Slicing a valley into transverse oscillators

(a) A particle in two dimensions has H = −∇² + V with V = x⁴ + 64(y − x/2)² (ħ²/2m = 1). E₀ is its lowest energy. Bound E₀ from below by solving for y at fixed x, and from above by a trial state.
(b) As in (a), with V = 3x⁴ + 64(y − x/2)².

Bounds are rounded outwards (lower ones down, upper ones up). Gaps and percentages come from the rounded numbers as printed.

(a) At fixed x the y oscillator has energy at least 8. So E₀ is at least the lowest level of a particle on the line, for which now V = x⁴ + 8. Its ground state is even, so work on x > 0. For real W(x), integrating ‖ψ′ + Wψ‖² by parts gives H = A†A + U, with A = d/dx + W and U = V + W′ − W² (W(0) = 0 leaves no boundary term). As A†A ≥ 0, E₀ ≥ inf U, and a number lies under U if the difference can be written with no negative term.

With W = ax, U = x⁴ − a²x² + a + 8, and inf U is largest near a = 1.00. For W = x,
  W′ = 1 and W² = x²
  U = x⁴ − x² + 9
  U − 35/4 = x⁴ − x² + 1/4 = (x² − 1/2)² ≥ 0
so E₀ ≥ 35/4 = 8.75.

With W = bx² + ax, U = (1 − b²)x⁴ − 2abx³ − a²x² + 2bx + a + 8, and inf U is largest near a = 0.945 and b = 0.353. For W = x²/3 + x,
  W′ = 2x/3 + 1 and W² = x⁴/9 + 2x³/3 + x²
  U = 8x⁴/9 − 2x³/3 − x² + 2x/3 + 9
  U − 79/9 = 8x⁴/9 − 2x³/3 − x² + 2x/3 + 2/9 = (x − 1)²(8x²/9 + 10x/9 + 2/9) + x²/9 ≥ 0
so E₀ ≥ 79/9 > 8.77.

Upper bound, in the plane. Under ψ², let x and y − κx/2 be independent Gaussians with variances α and β, and means 0. The Gaussian has ⟨H⟩ = 1/(4α) + 1/(4β) + κ²/(16β) + 3α² + 64β + 16α(1 − κ)², and α = 1/3, β = 1/15 and κ = 5/6 give E₀ ≤ 3/4 + 15/4 + 125/192 + 1/3 + 64/15 + 4/27 = 85529/8640 < 9.90.

So 8.77 ≤ E₀ ≤ 9.90, a gap of 11% of the zero-point energy. Numerically (uncertified) E₀ ≈ 9.877. On the same scale the lower bounds 8.75 and 8.77 miss it by 11% and 11%, and the upper by 0.23%. The problem on the line has its level near 9.060, so slicing causes 74% of the best lower bound's miss.

(b) At fixed x the y oscillator has energy at least 8. So E₀ is at least the lowest level of a particle on the line, for which now V = 3x⁴ + 8.

With W = ax, U = 3x⁴ − a²x² + a + 8, and inf U is largest near a = 1.44. For W = x,
  W′ = 1 and W² = x²
  U = 3x⁴ − x² + 9
  U − 71/8 = 3x⁴ − x² + 1/8 = 2(x² − 1/4)² + x⁴ ≥ 0
so E₀ ≥ 71/8 = 8.875.

With W = bx² + ax, U = (3 − b²)x⁴ − 2abx³ − a²x² + 2bx + a + 8, and inf U is largest near a = 1.36 and b = 0.612. For W = 2x²/3 + 4x/3,
  W′ = 4x/3 + 4/3 and W² = 4x⁴/9 + 16x³/9 + 16x²/9
  U = 23x⁴/9 − 16x³/9 − 16x²/9 + 4x/3 + 28/3
  U − 28/3 = 23x⁴/9 − 16x³/9 − 16x²/9 + 4x/3 = x(x − 2/3)²(23x/9 + 83/189) + (25/21)x(x − 44/45)² ≥ 0
so E₀ ≥ 28/3 > 9.333.

Upper bound, in the plane. The Gaussian has ⟨H⟩ = 1/(4α) + 1/(4β) + κ²/(16β) + 9α² + 64β + 16α(1 − κ)², and α = 9/40, β = 13/200 and κ = 4/5 give E₀ ≤ 10/9 + 50/13 + 8/13 + 729/1600 + 104/25 + 18/125 < 10.333.

So 9.333 ≤ E₀ ≤ 10.333, a gap of 9.7% of the zero-point energy. Numerically (uncertified) E₀ ≈ 10.3001. On the same scale the lower bounds 8.875 and 9.333 miss it by 14% and 9.4%, and the upper by 0.32%. The problem on the line has its level near 9.5293, so slicing causes 80% of the best lower bound's miss.